Young-diagram inequalities for the SU(4) trimerized chain

For each n ∈ ℤ, the sites aₙ, bₙ and cₙ have four states (colours), P swaps two sites, and

H = Σₙ [P(aₙ, bₙ) + P(bₙ, cₙ) − P(cₙ, aₙ₊₁)].

Bound the ground-state energy per cell, e, in exact rationals.

Bounds and percentage ranges are rounded outwards (lower ends down, upper ends up), but values after ≈ are rounded to the nearest. The gap and percentages come from the printed bounds.

Averaged over n, let x = ⟨P(aₙ, bₙ) + P(bₙ, cₙ)⟩/2 and y = ⟨P(cₙ, aₙ₊₁)⟩, so that e = 2x − y. A block here is two groups of sites, with one coupling inside each and one between them. The sum P(A) of all swaps in a group equals Σ(column − row) over the boxes of its Young diagram, which has at most four rows and is written by row lengths. The swaps across are P(A; B) = P(A ∪ B) − P(A) − P(B), and α⊗β → γ gives the diagrams of A, B and A ∪ B. A block's lowest level, averaged over its images under the lattice's symmetries, is a linear inequality on the means, and a linear program combines these.

Single bonds give x ≥ −1 and y ≤ 1, so e ≥ −2 − 1 = −3. Such blocks of three, four, five or six gain nothing in x and y alone.

All two-group blocks of up to six among seven consecutive sites (ordered a₁, b₁, c₁, a₂, …), with 12 unknowns, stay at −3.

From above, take products of antisymmetrized blocks. A swap is −1 inside one, and between blocks its mean is the chance of equal colours. Periods of 1, 2, 3 and 4 cells were searched.
- Single sites, repeated every cell: give colour 1 to a₁, c₁ and colour 2 to b₁. Then x = 0 and y = 1, so e ≤ −1.
- Pairs, repeated every two cells: antisymmetrize b₁c₁ in colours {1, 2} and a₂b₂ in colours {1, 2}; give colour 3 to a₁, c₂. Then x = (2×0 − 2×1)/4 = −1/2 and y = (1/2 + 1)/2 = 3/4, so e ≤ −7/4 = −1.75.
- Up to four sites, repeated every cell: antisymmetrize a₁b₁c₁ in colours {1, 2, 3}. Then x = −1 and y = 1/3, so e ≤ −7/3 ≈ −2.3333.

Numerically, weighted clusters of 8 sites certify e ≥ −2.5867 (2 s for the best cluster tried), and a matrix-product state of bond dimension 32 certifies e ≤ −2.5793 (3 s). The gap between the rational bounds −3 and −7/3 is 0.667, about 24% of the best upper bound's depth below the infinite-temperature energy of 0.25. By the numerical bounds, the rational lower bound's own error is 61 to 64% of that gap.

The matrix-product state has x = −0.917 and y = 0.746 (uncertified). Its excess over −3 is the sum of each inequality's slack times its multiplier:

inequality | slack | multiplier | product
x ≥ −1 | 0.083 | 2 | 0.166
y ≤ 1 | 0.254 | 1 | 0.254

These products, from the rounded means, add up to 0.420.